H in a harmonic well and in an electric field of 0.3, m = 1: a two-sided bound from Temple's inequality, and the terms that raise the lower bound

An electron moves at distance r from a nucleus of charge 1 fixed at the origin. A harmonic trap centred on the origin has frequency 0.5 along z and 0 across. An electric field of 0.3 is parallel to z. E is the lowest level with angular momentum 1 about the z axis. In atomic units
  H = −∇²/2 + V, with V = −1/r + 3z/10 + z²/8.
The task is to bound E from both sides, without a basis set. Proved bounds are rounded outwards at each step, starting from unrounded values. The window and the final percentages come from the printed energies, and a number after “at most” is rounded up.

The configurations are |z| ≤ r. The lowest state is unique and has no nodes beyond those that its symmetry forces, so it is χ times a function of r and z, where χ = x + iy. As ∇²χ = 0, ∇²(χf) = χΔf, where Δf = ∇²f + 2∇χ·∇f/χ. Then
  |∇r|² = 1, |∇z|² = 1, ∇r·∇z = z/r, Δr = 4/r, Δz = 0.

Let E₁ be the next level among states of this form, or the start of their continuum if there is none. On these states (H − E)(H − E₁) ≥ 0, as no level lies between. For a trial state with mean ⟨H⟩ < E₁ and variance σ² = ⟨H²⟩ − ⟨H⟩², that gives
  ⟨H⟩ − σ²/(E₁ − ⟨H⟩) ≤ E ≤ ⟨H⟩ (Temple's inequality).
E₁ may be replaced by a proved lower bound that is still above ⟨H⟩, but not by a variational estimate, which is too high. So first bound E₁ from below.

Share the kinetic energy between K = −κ∇²/2 − 1/r and L = −η²∇²/2 + 3z/10 + z²/8, with κ + η² = 1.
Take K first. This is hydrogen-like, with levels −1/(2κn²), and among all states with this angular momentum about the axis there is one with n = 2 below those with n = 3. So its two lowest levels are at least K₀ = −1/(8κ) and K₁ = −1/(18κ).
Now take L. This is an oscillator with frequencies 0 across the axis and 0.5η along it, whose potential is lowest at −0.18. Motion across the axis is free, so the spectrum is continuous from its lowest point. So its two lowest levels are at least L₀ = 0.25η − 0.18 and L₁ = 0.25η − 0.18.
By Weyl's inequality, E₁ is at least K₁ + L₀ and at least K₀ + L₁. Scan η from 0 to 0.95 in steps of 0.05. Some of the results, including the best, are:
  η | K₁ + L₀ | K₀ + L₁
  0 | −0.2356 | −0.3050
  0.3 | −0.1661 | −0.2424
  0.6 | −0.1169 | −0.2254
  0.9 | −0.2474 | −0.6129
  0.65 | −0.1138 | −0.2340
The best is η = 0.65, which proves E₁ ≥ −0.1138.

Another way is to use 1/r ≤ 1/ρ, where ρ is the distance from the axis. The motions along and across the axis then separate. Across it, there is a two-dimensional hydrogen-like atom, with levels −1/(2n²), and with this angular momentum the lowest two have n = 3/2 and 5/2, and are −2/9 and −2/25. Along it, there is an oscillator of frequency 0.5, whose two lowest levels of this symmetry are 0.07 and 0.57. Exciting one or the other gives at least −0.0100 or 0.3477, which proves E₁ ≥ −0.0100.

The better of these is E₁ ≥ −0.01. Now take ψ = χP exp(−S). For any function g,
  H(χg exp(−S)) = χ(Wg + ∇S·∇g − Δg/2) exp(−S), with W = V + ΔS/2 − |∇S|²/2.
The variance is the mean square of Hψ/ψ − ⟨H⟩, the deviation of the local energy. Each round shows how much of it lies in a few regions, but chooses its term by scanning a fixed list of 17 terms for P and 3 for S, with S limited to three terms in all. A constant in a denominator is tried at two values, and the better is used. Terms are ranked by the lower bound that they give, or by ⟨H⟩ if they give none. The best term, one of the next four, the one with the lowest ⟨H⟩ and a few drawn at random are shortlisted and optimized more thoroughly, and the best of them is kept. A large variational calculation, which is no part of the proof, is done first to set the regions and the constants, to measure gains and to judge when to stop.
The tables below are only computed. Those of the shortlists use unrounded values, and leave out near-ties with the best. For each state that is kept, P is optimized again after S is rounded, and ⟨H⟩ and σ² are enclosed by quadrature with rigorous error bounds.

Start with S = 0.94r and P = 1. The local energy is
  W = 0.88/r − 0.4418 + 0.3z + 0.125z²,
so its mean and variance follow from those of its terms, which are shown rounded:
  term | mean | covariances with the terms so far
  1/r | 0.47000 | 0.07363
  z | 0.0000 | 0.0000, 1.698
  z² | 1.6976 | −0.2660, 0.000, 8.646
Then ⟨H⟩ ≈ 0.1840 and σ² ≤ 0.287. As ⟨H⟩ is above −0.01, this gives no lower bound yet.

Round 1. Of four regions, which may overlap, those with the most variance are:
  region | probability | share of σ² | mean deviation there
  r < 2 | 32% | 13% | 0.09
  r > 8 | under 0.5% | 2% | 1.4
  z > 0.3 | 40% | 66% | 0.39
With S = αr, some shortlisted terms for P have these values of ∇S·∇g − Δg/2:
  g = z: αz/r
  g = z³: 3αz³/r − 3z
  g = 1/(10 + r − z): 2/(r(10 + r − z)²) − α/(10 + r − z)² + αz/(r(10 + r − z)²) − 2/(10 + r − z)³ + 2z/(r(10 + r − z)³)
  g = rz²: −r − 4z²/r + 3αz²
  g = z⁴: 4αz⁴/r − 6z²
With all the parameters optimized again for each shortlisted term:
  term | its coefficient | ⟨H⟩ | σ² | lower bound
  z in P | −0.30 | 0.0214 | 0.140 | none
  z³ in P | −0.0076 | 0.1583 | 0.261 | none
  1/(10 + r − z) in P | −10 | 0.0030 | 0.123 | none
  z² in S | 0.19 | 0.0670 | 0.0848 | none
  rz² in P | −0.0057 | 0.1501 | 0.267 | none
  z⁴ in P | −0.00088 | 0.1688 | 0.284 | none
Keep 1/(10 + r − z) in P, which gives the lowest ⟨H⟩. Rounded, S = 1.1r and P = 1 − 10/(10 + r − z).
Then ⟨H⟩ ≈ 0.00439 and σ² ≤ 0.118. As ⟨H⟩ is above −0.01, this gives no lower bound yet.

Round 2. Of four regions, which may overlap, those with the most variance are:
  region | probability | share of σ² | mean deviation there
  r < 2 | 21% | 40% | 0.12
  z < −2.5 | 8% | 11% | 0.17
  z > 0.3 | 16% | 47% | 0.24
With S = αr, some shortlisted terms for P have these values of ∇S·∇g − Δg/2:
  g = z²/r: −1/r + 3z²/r³ + αz²/r²
  g = 1/(3 + r − z): 2/(r(3 + r − z)²) − α/(3 + r − z)² + αz/(r(3 + r − z)²) − 2/(3 + r − z)³ + 2z/(r(3 + r − z)³)
  g = rz: 2αz − 3z/r
With all the parameters optimized again for each shortlisted term:
  term | its coefficient | ⟨H⟩ | σ² | lower bound
  z² in S | 0.093 | −0.0267 | 0.0672 | −4.06
  z²/r in P | −0.033 | −0.0072 | 0.108 | none
  1/(3 + r − z) in P | 1.5 | −0.0182 | 0.0691 | −8.45
  rz in P | −0.0071 | −0.0125 | 0.0884 | −35.4
Keep z² in S. Rounded, S = 0.83r + 0.09z² and P = 1 − 10/(10 + r − z).
Then ⟨H⟩ ≈ −0.02698 and σ² ≤ 0.0687. Temple's correction is at most 0.0687/0.0169 ≤ 4.07, which proves −4.10 ≤ E ≤ −0.0269.

Round 3. Of four regions, which may overlap, those with the most variance are:
  region | probability | share of σ² | mean deviation there
  r < 2 | 11% | 30% | −0.01
  r > 8 | 1% | 2% | 0.03
  z > 0.3 | 21% | 64% | 0.28
With S = αr + βz², some shortlisted terms for P have these values of ∇S·∇g − Δg/2:
  g = 1/(50 + r²): 5/(50 + r²)² − 2αr/(50 + r²)² − 4βz²/(50 + r²)² − 4r²/(50 + r²)³
  g = r: −2/r + α + 2βz²/r
  g = z²/r: −1/r + 3z²/r³ + αz²/r² + 4βz²/r − 2βz⁴/r³
With all the parameters optimized again for each shortlisted term:
  term | its coefficient | ⟨H⟩ | σ² | lower bound
  1/(50 + r²) in P | 98 | −0.06287 | 0.0292 | −0.615
  1/(2 + r + z) in P | 400 | −0.07996 | 0.0102 | −0.226
  r in P | −0.050 | −0.06324 | 0.0253 | −0.538
  z in S | 0.72 | −0.09196 | 5.73×10⁻⁴ | −0.0990
  z²/r in P | no gain (meaning under about 1% of what is left to gain)
  r² in S | no gain
Keep z in S. Rounded, S = 0.34r + 0.202z² + 0.72z and P = 1 − 28/(10 + r − z).
Then ⟨H⟩ ≈ −0.092347 and σ² ≤ 5.57×10⁻⁴. Temple's correction is at most 5.57×10⁻⁴/0.0823 ≤ 0.00677, which proves −0.09912 ≤ E ≤ −0.09234.

Round 4. Of four regions, which may overlap, those with the most variance are:
  region | probability | share of σ² | mean deviation there
  r < 2 | 6% | 27% | −0.006
  z < −2.5 | 8% | 27% | 0.003
  z > 0.3 | 8% | 46% | −0.011
With S = αr + βz² + γz, some shortlisted terms for P have these values of ∇S·∇g − Δg/2:
  g = r²z: −7z + 3αrz + γr² + 2γz² + 2βr²z + 4βz³
  g = r²z²: −r² − 9z² + 4αrz² + 2γr²z + 2γz³ + 4βr²z² + 4βz⁴
  g = rz²: −r − 4z²/r + 3αz² + 2γrz + γz³/r + 4βrz² + 2βz⁴/r
  g = r²: −5 + 2αr + 2γz + 4βz²
  g = r: −2/r + α + γz/r + 2βz²/r
  g = 1/(50 + r²): 5/(50 + r²)² − 2αr/(50 + r²)² − 2γz/(50 + r²)² − 4βz²/(50 + r²)² − 4r²/(50 + r²)³
With all the parameters optimized again for each shortlisted term:
  term | its coefficient | ⟨H⟩ | σ² | lower bound
  r²z in P | 0.00016 | −0.09259 | 4.66×10⁻⁴ | −0.0982
  r²z² in P | −0.00023 | −0.09221 | 4.47×10⁻⁴ | −0.0976
  rz² in P | −0.0030 | −0.09217 | 3.91×10⁻⁴ | −0.0969
  r² in P | −0.00088 | −0.09185 | 5.19×10⁻⁴ | −0.0982
  r in P | −0.020 | −0.09125 | 5.68×10⁻⁴ | −0.0982
  1/(50 + r²) in P | −47 | −0.09295 | 4.52×10⁻⁴ | −0.0984
Keep rz² in P, although 1/(50 + r²) in P gives a lower ⟨H⟩. Rounded, S = 0.46r + 0.19z² + 0.59z and P = 1 + 5/(10 + r − z) − 0.003rz².
Then ⟨H⟩ ≈ −0.092145 and σ² ≤ 3.98×10⁻⁴. Temple's correction is at most 3.98×10⁻⁴/0.0821 ≤ 0.00485, which proves −0.09700 ≤ E ≤ −0.09214.

Round 5. Of four regions, which may overlap, those with the most variance are:
  region | probability | share of σ² | mean deviation there
  r < 2 | 6% | 29% | −0.010
  z < −2.5 | 8% | 24% | 0.011
  z > 0.3 | 8% | 44% | −0.005
With S = αr + βz² + γz, some shortlisted terms for P have these values of ∇S·∇g − Δg/2:
  g = rz: −3z/r + 2αz + γr + γz²/r + 2βrz + 2βz³/r
  g = 1/(10 + r): 2/(r(10 + r)²) − α/(10 + r)² − γz/(r(10 + r)²) − 2βz²/(r(10 + r)²) − 1/(10 + r)³
  g = z²: −1 + 2αz²/r + 2γz + 4βz²
With all the parameters optimized again for each shortlisted term:
  term | its coefficient | ⟨H⟩ | σ² | lower bound
  rz in P | −0.0070 | −0.092676 | 3.08×10⁻⁴ | −0.09640
  z²/(2 + r) in P | 0.57 | −0.092369 | 2.37×10⁻⁴ | −0.09524
  1/(10 + r) in P | −9.9 | −0.093238 | 2.35×10⁻⁴ | −0.09606
  z² in P | 0.068 | −0.092640 | 2.67×10⁻⁴ | −0.09587
  r²z in P | −0.00037 | −0.092313 | 3.64×10⁻⁴ | −0.09673
  r in P | 1.8 | −0.093178 | 2.59×10⁻⁴ | −0.09630
Keep z²/(2 + r) in P, although 1/(10 + r) in P gives a lower ⟨H⟩. Rounded, S = 0.43r + 0.225z² + 0.61z and P = 1 + 25/(10 + r − z) − 0.005rz² + 0.59z²/(2 + r).
Then ⟨H⟩ ≈ −0.092156 and σ² ≤ 2.57×10⁻⁴. Temple's correction is at most 2.57×10⁻⁴/0.0821 ≤ 0.00314, which proves −0.09530 ≤ E ≤ −0.09215.
Only five rounds were planned, so stop here.

The best of these bounds are −0.09530 ≤ E ≤ −0.09234. The window is 0.0030 wide. The large variational calculation gives E ≈ −0.09341 and E₁ ≤ 0.0037 (computed). So 64% of the window lies below E, and a better bound on E₁ could cut Temple's correction by at most 15%.